Local energies of the spin-½ Ising asymmetric sawtooth chain with a field along x

Each cell n ∈ ℤ has spins aₙ and bₙ of length ½ (ħ = 1), and

H = Σₙ [aᶻₙbᶻₙ + 0.25 bᶻₙaᶻₙ₊₁ − aᶻₙaᶻₙ₊₁ − 0.5 (aˣₙ + bˣₙ)].

Bound the ground-state energy per cell, e, by Barta's inequality with Jastrow functions.

Bounds are rounded outwards (lower ones down, upper ones and ⟨H⟩ up). Gaps come from the printed bounds.

No off-diagonal element in the z basis is positive. The ground state is then nonnegative, so for any ψ > 0, e is an average of the local energy Hψ/ψ per cell over configurations, and at least its minimum. A pattern lists the sites in the order a₁, b₁, a₂, … and repeats.

For ψ = 1 the local energy is −0.4375 on ↑↑, −1.0625 on ↑↓, −0.75 on ↑↑↑↓, −0.25 on ↑↑↓↑ and −41/48 on ↑↑↑↓↑↓, and a search of all patterns finds nothing lower than −1.0625.

For ψ = Πₙ u^(2 (aᶻₙbᶻₙ + bᶻₙaᶻₙ₊₁)), lowering aᶻₙ multiplies ψ by u^(−2bᶻₙ₋₁ − 2bᶻₙ); lowering bᶻₙ, by u^(−2aᶻₙ − 2aᶻₙ₊₁) (with the values before the move).

pattern | local energy | at u = 3/4
↑↑ | 0.0625 − 0.5u⁻² | −0.8264
↑↓ | −0.5625 − 0.5u² | −0.84375
↑↑↑↓ | −0.5 − 0.125(u⁻² + u²) | −0.7925
↑↑↓↑ | −0.125(u⁻² + u²) | −0.2925
↑↑↑↓↑↓ | −25/48 − (1/12)u⁻² − 0.25u² | −0.8096

Each piece of the local energy depends on at most three consecutive spins, so a configuration is a path through overlapping words, and the lowest is a cycle. The table shows a few, including the lowest from a search of them all, the pattern ↑↓, so e ≥ −0.84375.

For ψ = Πₙ u^(2 aᶻₙbᶻₙ) v^(2 aᶻₙaᶻₙ₊₁) w^(2 bᶻₙaᶻₙ₊₁) t^(2 bᶻₙbᶻₙ₊₁), lowering aᶻₙ multiplies ψ by u^(−2bᶻₙ) v^(−2aᶻₙ₋₁ − 2aᶻₙ₊₁) w^(−2bᶻₙ₋₁); lowering bᶻₙ, by u^(−2aᶻₙ) w^(−2aᶻₙ₊₁) t^(−2bᶻₙ₋₁ − 2bᶻₙ₊₁).

pattern | local energy | at u = 2/3, v = 16/11, w = 11/16, t = 25/24
↑↑ | 0.0625 − 0.25(u⁻¹v⁻²w⁻¹ + u⁻¹w⁻¹t⁻²) | −0.6980
↑↓ | −0.5625 − 0.25(uv⁻²w + uwt⁻²) | −0.7223
↑↑↑↓ | −0.25 − 0.125(u⁻¹v⁻²w + u⁻¹w⁻¹t² + uv⁻²w⁻¹ + uwt²) | −0.7263
↑↑↓↑ | 0.25 − 0.125(u⁻¹wt⁻² + u⁻¹v²w⁻¹ + uw⁻¹t⁻² + uv²w) | −0.6787
↑↓↓↑ | 0.0625 − 0.25(uw⁻¹t² + uv²w⁻¹) | −0.7134
↑↑↑↓↓↓ | 0.1875 − (1/12)(u⁻¹w⁻¹t² + u⁻¹v²w⁻¹) − (1/6)(u⁻¹w + uw⁻¹) | −0.72795
↑↑↑↓↓↓↓↑ | 0.0625 − 0.25(u⁻¹w⁻¹ + uw⁻¹) | −0.7254

With words of five spins, the search finds no cycle below the pattern ↑↑↑↓↓↓, so e ≥ −0.7280.

A matrix-product state of bond dimension 16 gives e ≤ −0.6948. Each row below optimizes one factor for every product of z components of its type and of even degree. Distances count places in the order above. The factors printed above were simplified, so a row of the same type can do better. A gap is the distance to −0.6948 as a fraction of |e| ≈ 0.6948.

products | factors | e ≥ | gap | some lowest patterns | ⟨H⟩ in ψ | time
pairs, distance ≤ 1 | 2 | −0.840 | 21% | ↑↑, ↑↓ | −0.569 | 0.01 s
pairs, distance ≤ 2 | 4 | −0.724 | 4.2% | ↑↓, ↑↑↑↓, ↑↓↓↑ | −0.647 | 0.01 s
pairs, distance ≤ 3 | 6 | −0.720 | 3.6% | ↑↑, ↑↓, ↑↑↑↓ | −0.659 | 0.02 s
pairs, distance ≤ 4 | 8 | −0.714 | 2.8% | ↑↑, ↑↓, ↓↑ | −0.663 | 0.03 s
pairs, distance ≤ 5 | 10 | −0.713 | 2.6% | ↑↑, ↑↓, ↓↑ | −0.663 | 0.05 s
pairs, distance ≤ 6 | 12 | −0.711 | 2.3% | ↑↑, ↑↓, ↓↑ | not computed | 0.2 s
degree ≤ 4, distance ≤ 3 | 8 | −0.715 | 2.9% | ↑↑, ↑↓, ↓↑ | −0.661 | 0.04 s
degree ≤ 4, distance ≤ 4 | 16 | −0.7022 | 1.1% | ↑↓, ↓↑, ↓↑↓↑↓↓ | −0.674 | 0.2 s

So local energies and that state give −0.7022 ≤ e ≤ −0.6948. The lower bound comes from the optimized factors of the row “degree ≤ 4, distance ≤ 4”, by a separate certificate that is not printed. For comparison, locally translation-invariant density matrices on seven spins give e ≥ −0.6972 (0.3 s), a gap of 0.0024, which is 3.1 times narrower than the 0.0074 of local energies. Altogether, with those density matrices, −0.6972 ≤ e ≤ −0.6948.